A lower bound worked in full for dichlorine monoxide (Cl₂O) with Cl–O at 2.9 Å, (4e, 4o)

The model geometry is C2v, with these bond lengths in Å: each Cl–O 1.71. Angle: Cl1–O–Cl2 112°. From there Cl1–O and Cl2–O are set to 2.9 Å, the pieces moving rigidly. H is the Coulomb Hamiltonian of 4 electrons in the 4 natural orbitals of a ¹B₁ CASSCF/cc-pVDZ solution, with 19 inner orbitals (9 a₁, 2 a₂, 2 b₁, 6 b₂) kept full.

Orbitals (C2v labels; main atomic weights):
1 (b₂): σ(Cl–O); O 2p 51%, Cl 3p 49%
2 (a₁): nonbonding; Cl 3p 100%
3 (b₁): O 2pπ
4 (b₂): σ*(Cl–O); Cl 3p 51%, O 2p 49%

With E_pq = Σ_σ a†_pσ a_qσ, and leaving out the constant energy of the nuclei and inner orbitals, H = Σ h_pq E_pq + ½ Σ (pq|rs)(E_pq E_rs − δ_qr E_ps). The integrals below, rounded to whole millihartrees (mEh), define this finite model, whose lower bounds say nothing about the continuum. Those not related to them by permutation symmetry are zero.
h₁₁ = −1459, h₂₂ = −1063, h₃₃ = −1793, h₄₄ = −1405, h₁₄ = −372
(11|11) = 378, (22|22) = 328, (33|33) = 829, (44|44) = 395, (11|22) = 260, (11|33) = 461, (11|44) = 385, (22|33) = 191, (22|44) = 264, (33|44) = 472
(12|12) = 105, (13|13) = 20, (14|14) = 192, (24|24) = 111, (34|34) = 21
(11|14) = 122, (12|24) = −107, (13|34) = 21, (14|22) = −66, (14|33) = 278, (14|44) = 127

Enclose its lowest singlet energy E by a trial state and a certificate short enough to check.

Energy bounds are rounded outwards (lower ones down, upper ones up), and floors on eigenvalues are rounded down. Gaps come from the printed energies.

The determinant Φ with occupations |2002⟩ has E₀ = 2h₁₁ + 2h₄₄ + (11|11) + (44|44) + 4(11|44) − 2(14|14) = −3799. These orthogonal functions have its spin:
E₂₁E₂₄Φ, with squared norm 2 and coupling to Φ 2(12|24) = −214
E₂₄²Φ/2, with coupling to Φ (24|24) = 111, lies 2h₂₂ − 2h₄₄ + (22|22) − (44|44) + 4(11|22) − 4(11|44) − 2(12|12) + 2(14|14) = 291 above it
E₂₁²Φ/2, with coupling to Φ (12|12) = 105
On Φ and these, H − E₀ has the lower triangle [0; −214, 1092; 111, 550, 291; 105, 540, 192, 420]. The coefficients 1, 0.5, −0.61, −0.41 give E ≤ −3799 − 444.4985/2.0402 ≤ −4016.87. Full CI, which is numerically exact, gives E ≤ −4142.058, so the correlation energy E₀ − E is 343.058 mEh.

On 4 electrons, H is a sum over pairs of K = (h + h′)/3 + v, where h and h′ act on the pair's two electrons and v is their repulsion. A singlet has on average 3 singlet and 3 triplet pairs. Each costs at least K's lowest eigenvalue for its spin (the D condition). The normalized pair 11 has 2×(−1459)/3 + 378 = −594.7, and 12 has (−1459 − 1063)/3 + 260 ± 105. Here are K's blocks, as rounded lower triangles, each with a floor on its eigenvalues that was proved by exact elimination.
Singlet 11, 14, 22, 33, 44: [−594.7; −2.8, −377.7; 105.0, −151.3, −380.7; 20.0, 29.7, 0, −366.3; 192.0, 4.2, 111.0, 21.0, −541.7] ≥ −762.2
Singlet 12, 24: [−475.7; −297.0, −447.7] ≥ −759.1
Singlet 13, 34: [−603.0; 175.0, −573.0] ≥ −763.7
Singlet 23: −761.0
Triplet 12, 24: [−685.7; 83.0, −669.7] ≥ −761.1
Triplet 13, 34: [−643.0; −133.0, −615.0] ≥ −762.8
Triplet 14: at least −761.7
Triplet 23: −761.0
So E ≥ −3×763.7 − 3×762.8 = −4579.5, a gap of 128% of the correlation energy.

Holes give the Q condition. The full shell has the Fock elements F₁₁ = −1459 + 378 + 2×260 − 105 + 2×461 − 20 + 2×385 − 192 = 814, F₂₂ = −1063 + 328 + 2×260 − 105 + 2×191 + 2×264 − 111 = 479, F₃₃ = −1793 + 829 + 2×461 − 20 + 2×191 + 2×472 − 21 = 1243, F₄₄ = −1405 + 395 + 2×385 − 192 + 2×264 − 111 + 2×472 − 21 = 908 and F₁₄ = 387, and the energy tr(h + F) = −2276. Its 4 holes have −F for h and the same repulsion, and form 3 singlet and 3 triplet pairs.
Singlet 11, 14, 22, 33, 44: [−164.7; −9.9, 3.0; 105.0, −151.3, 8.7; 20.0, 29.7, 0, 0.3; 192.0, −2.8, 111.0, 21.0, −210.3] ≥ −381.8
Singlet 12, 24: [−66.0; −302.0, −87.3] ≥ −378.9
Singlet 13, 34: [−204.7; 170.0, −224.0] ≥ −384.7
Singlet 23: −383.0
Triplet 12, 24: [−276.0; 88.0, −309.3] ≥ −382.3
Triplet 13, 34: [−244.7; −128.0, −266.0] ≥ −383.8
Triplet 14: −381.0
Triplet 23: −383.0
So E ≥ −2276 − 3×384.7 − 3×383.8 = −4581.5, a gap of 128%.

Subtracting squares first does better. Let γ_pq = ⟨E_pq⟩ and Γ_pq,rs = Σ_στ ⟨a†_pσ a†_qτ a_sτ a_rσ⟩ = Γ_qp,sr = Γ_rs,pq in a real state, so that ⟨H⟩ = Σ h_pq γ_pq + ½ Σ (pr|qs) Γ_pq,rs. ‖B‖² is ⟨B†B⟩ summed over any spin components.
s₁ = ‖E₁₄ + 0.84E₃₃ − 0.83E₂₂ + 0.71E₄₁‖² = 0.5041γ₁₁ + 0.6889γ₂₂ + 0.7056γ₃₃ + γ₄₄ + 1.5041Γ₁₄,₄₁ + 0.6889Γ₂₂,₂₂ − 1.3944Γ₂₃,₂₃ + 0.7056Γ₃₃,₃₃ + 1.42Γ₁₁,₄₄ − 2.8386Γ₁₂,₄₂ + 2.8728Γ₁₃,₄₃
s₂ = ‖E₂₄ − 0.97E₁₂ + 0.8E₄₂ − 0.73E₂₁‖² = 0.5329γ₁₁ + 1.5809γ₂₂ + γ₄₄ − 1.46γ₁₄ + 1.4738Γ₁₂,₂₁ + 1.64Γ₂₄,₄₂ + 1.4162Γ₁₁,₂₂ − 3.012Γ₁₂,₂₄ − 3.108Γ₁₄,₂₂ + 1.6Γ₂₂,₄₄

In ⟨H⟩ − 100.6s₁ − 46.1s₂, these coefficients change:
γ₁₁: −1459 − 0.5041×100.6 − 0.5329×46.1 ≈ −1534.28
γ₂₂: −1063 − 0.6889×100.6 − 1.5809×46.1 ≈ −1205.18
γ₃₃: −1793 − 0.7056×100.6 ≈ −1863.98
γ₄₄: −1405 − 100.6 − 46.1 = −1551.7
γ₁₄: −744 + 1.46×46.1 ≈ −676.69
Γ₁₂,₂₁: 105 − 1.4738×46.1 ≈ 37.06
Γ₁₄,₄₁: 192 − 1.5041×100.6 ≈ 40.69
Γ₂₂,₂₂: 164 − 0.6889×100.6 ≈ 94.7
Γ₂₃,₂₃: 191 + 1.3944×100.6 ≈ 331.28
Γ₂₄,₄₂: 111 − 1.64×46.1 ≈ 35.4
Γ₃₃,₃₃: 414.5 − 0.7056×100.6 ≈ 343.52
Γ₁₁,₂₂: 105 − 1.4162×46.1 ≈ 39.71
Γ₁₁,₄₄: 192 − 1.42×100.6 ≈ 49.15
Γ₁₂,₂₄: −214 + 3.012×46.1 ≈ −75.15
Γ₁₂,₄₂: −132 + 2.8386×100.6 ≈ 153.56
Γ₁₃,₄₃: 556 − 2.8728×100.6 ≈ 267
Γ₁₄,₂₂: −214 + 3.108×46.1 ≈ −70.72
Γ₂₂,₄₄: 111 − 1.6×46.1 = 37.24
Sharing each, unrounded, among its equal moments gives new integrals, and a new K.
Singlet 11, 14, 22, 33, 44: [−644.85; 13.04, −602.97; 39.71, −50.01, −614.06; 20.00, 29.70, 0, −555.62; 49.15, 20.11, 37.24, 21.00, −639.47] ≥ −691.74
Singlet 12, 24: [−616.10; −73.57, −619.56] ≥ −691.43
Singlet 13, 34: [−651.75; 41.72, −645.56] ≥ −690.49
Singlet 23: at least −691.78
Triplet 12, 24: [−690.21; −1.57, −690.36] ≥ −691.86
Triplet 13, 34: [−691.75; 0.28, −687.56] ≥ −691.78
Triplet 14: at least −684.35
Triplet 23: at least −691.78
So E ≥ −3×691.78 − 3×691.86 = −4150.92, a gap of 2.6%, and with the short trial state −4150.92 ≤ E ≤ −4016.87.

What each square buys, with the weights optimized afresh each time:
square | E ≥ with those up to it | E ≥ with all but it
s₁ | −4255.7 | −4580
s₂ | −4150.8 | −4255.7

A semidefinite program over all squares of aa, a†a† and a†a (DQG) certifies −4142.517 (a gap of 0.13%, in 0.03 s). Adding T1 and T2′, the sums of two squares of cubic operators whose three-electron terms cancel, gives −4142.059 (exact but for rounding).